Is there a gap in a qubit chain with the move 001 ↔ 100?

Each site of an infinite chain has the states |0⟩, |1⟩, and H = Σhᵢ, where hᵢ acts on 3 consecutive sites as 3P₁ + P₂, with orthogonal projectors on
P₁: 2|001⟩ − |100⟩
P₂: |111⟩
Bound Δ, the infimum of the positive spectrum over all finite defects and domain walls between zero-energy states.

All bounds are rounded outwards (lower ones down, upper ones up). The percentage width comes from the printed bounds, as does the percentage after “at least”, which is rounded down.

The moves conserve the count N(1). Up to period 3, the repeating patterns on which no term acts are 0, 01 and 011.

Upper bounds. H maps a finite defect in such patterns only to other shapes and positions of it, and any positive level among these is at least Δ (z is the Bloch phase per step, tried at ±1). A search of hundreds of defects for low levels gave these examples:
- …000 1 000… only hops, in steps of 2. On it 5H = 15 − 6z − 6z⁻¹. At z = 1 this is 3/5.
- …0101 11 000… reaches more than 1000 shapes. Keeping 3, 10, 40, 200, 1000 of them, always adding the narrowest neighbour (widths up to 4, 7, 11, 15, 19), and minimizing ⟨H²⟩/⟨H⟩, which ignores zero modes, gives Δ ≤ 1.32, 0.870, 0.584, 0.514, 0.4970.

On 4 sites, h₁+h₂ splits the strings on which it acts into connected classes:
0001 0100 (and 1 more with this spectrum): [[12,−6], [−6,3]]/5, eigenvalues 0, 3
0011 1001 1100: [[12,−6,0], [−6,15,−6], [0,−6,3]]/5, eigenvalues 0, 9/5, 21/5
0111 (and 1 more with this spectrum): 1
1111: 2

On 5 sites, h₁+h₂+h₃ has these classes:
00001 00100 10000 (and 3 more with this spectrum): [[12,−6,0], [−6,15,−6], [0,−6,3]]/5, eigenvalues 0, 9/5, 21/5
00010 01000: [[12,−6], [−6,3]]/5, eigenvalues 0, 3
00111 10011 11001 11100: [[17,−6,0,0], [−6,15,−6,0], [0,−6,15,−6], [0,0,−6,8]]/5, characteristic polynomial 25x⁴ − 275x³ + 1003x² − 1365x + 540, eigenvalues 0.665, 1.86, 3.56, 4.92
01110 (and 2 more with this spectrum): 1
01111 (and 1 more with this spectrum): 2
11111: 3

A short certificate, checked exactly, is M = 0.59{h₁,h₂} + 0.41{h₂,h₃} + {h₁,h₃} + ΣᵢΣ_P aᵢ(P) g(P) Pᵢ ≥ 0, where h = Σg(P) P:
projector | g | a₁, a₂, a₃ | g − Σa
P₁ | 3 | 1.15, 0.45, 1.27 | 0.13
P₂ | 1 | 0.85, 0.01, 0.01 | 0.13
The anticommutators have total weight 1 at each distance up to 2, as in H², and farther terms commute and have products ≥ 0. So the translates of M add up to at most H² − 0.13H, and Δ ≥ 0.13. On each class of connected states on which a term acts, M is
00001 00100 10000 (and 1 more with this spectrum): [[1524,−2202,720], [−2202,3201,−1050], [720,−1050,345]]/500, eigenvalues 0, 0.0153, 10.1
00010 01000: [[108,−54], [−54,27]]/100, eigenvalues 0, 27/20
00011 01001 01100: eigenvalues 0, 0.421, 5.92
00110 10010 11000: [[6900,−7698,2124], [−7698,8673,−2412], [2124,−2412,675]]/2500, eigenvalues 0, 0.0189, 6.48
00111 10011 11001 11100: [[18925,−10698,2124,0], [−10698,8673,−5364,1476], [2124,−5364,11247,−7548], [0,1476,−7548,7030]]/2500, eigenvalues 0.00412, 0.897, 6.42, 11.0
01110 (and 1 more with this spectrum): 1/100
01111: 21/25
11101: 17/20
11110: 51/25
11111: 487/100

Lower bounds. Let εₘ be the least nonzero level of m consecutive terms with open ends. Terms more than 2 apart commute, so their products are ≥ 0, and ‖h‖ ≤ 3. Squaring the block and adding its translates, as Knabe did, then gives Δ ≥ (mεₘ − 2² × 3)/(m − 2), which no length below makes positive. More flexibly, a semidefinite program makes Σᵢⱼhᵢhⱼ/(m − |i − j|) − γΣhᵢ/m + Y⊗1 − 1⊗Y ≥ 0 on the block, where Y acts on the excited states of m − 1 terms, within each class of strings that they connect. Over all translates Y cancels and only distant products are missing, so H² ≥ γH and Δ ≥ γ.
m | largest matrix | εₘ ≥ | in the class of | unknowns in Y | γ | seconds
3 | 4 | 0.6645 | 00111 | 8 | 0.299 | 0.07
4 | 6 | 0.6645 | 000111 | 29 | 0.458 | 0.1
5 | 10 | 0.5632 | 0000111 | 89 | 0.474 | 0.2
6 | 15 | 0.5632 | 00000111 | 265 | 0.482 | 0.7
7 | 21 | 0.5243 | 000000111 | 764 | 0.4888 | 2
8 | 35 | 0.5243 | 0000000111 | 2185 | 0.4891 | 6
9 | 56 | 0.5072 | 00000000111 | 6227 | 0.4903 | 68

What mattered at m = 7. Each version of that inequality is limited by a worst block state (uncertified), whose products at distance 0, 1, … add up to about the best γ, in units of its energy. With Y = 0 it has 33, 6, 33, 2, 20, <1, 6% of its energy on successive terms, whereas Y forces equal shares.
version | % of its energy in the leading parts of h | products by distance | γ
Y = 0 | P₁: 62, P₂: 38 | 2.2438, −0.3874, −1.8618, 0.0063, 0.0041, 0.0003, 0.0001 | 0.00530
no products beyond distance 2 | P₁: 50, P₂: 50 | 2.002, −0.231, −1.300 | 0.470
full | P₁: 51, P₂: 49 | 2.014, −0.236, −1.295, 0.003, 0.003, ≈0, 0.0002 | 0.4888

So 0.4903 ≤ Δ ≤ 0.4970, a width of 1.3% of the upper bound. The level ε₉ exceeds Δ by at least 2.0%.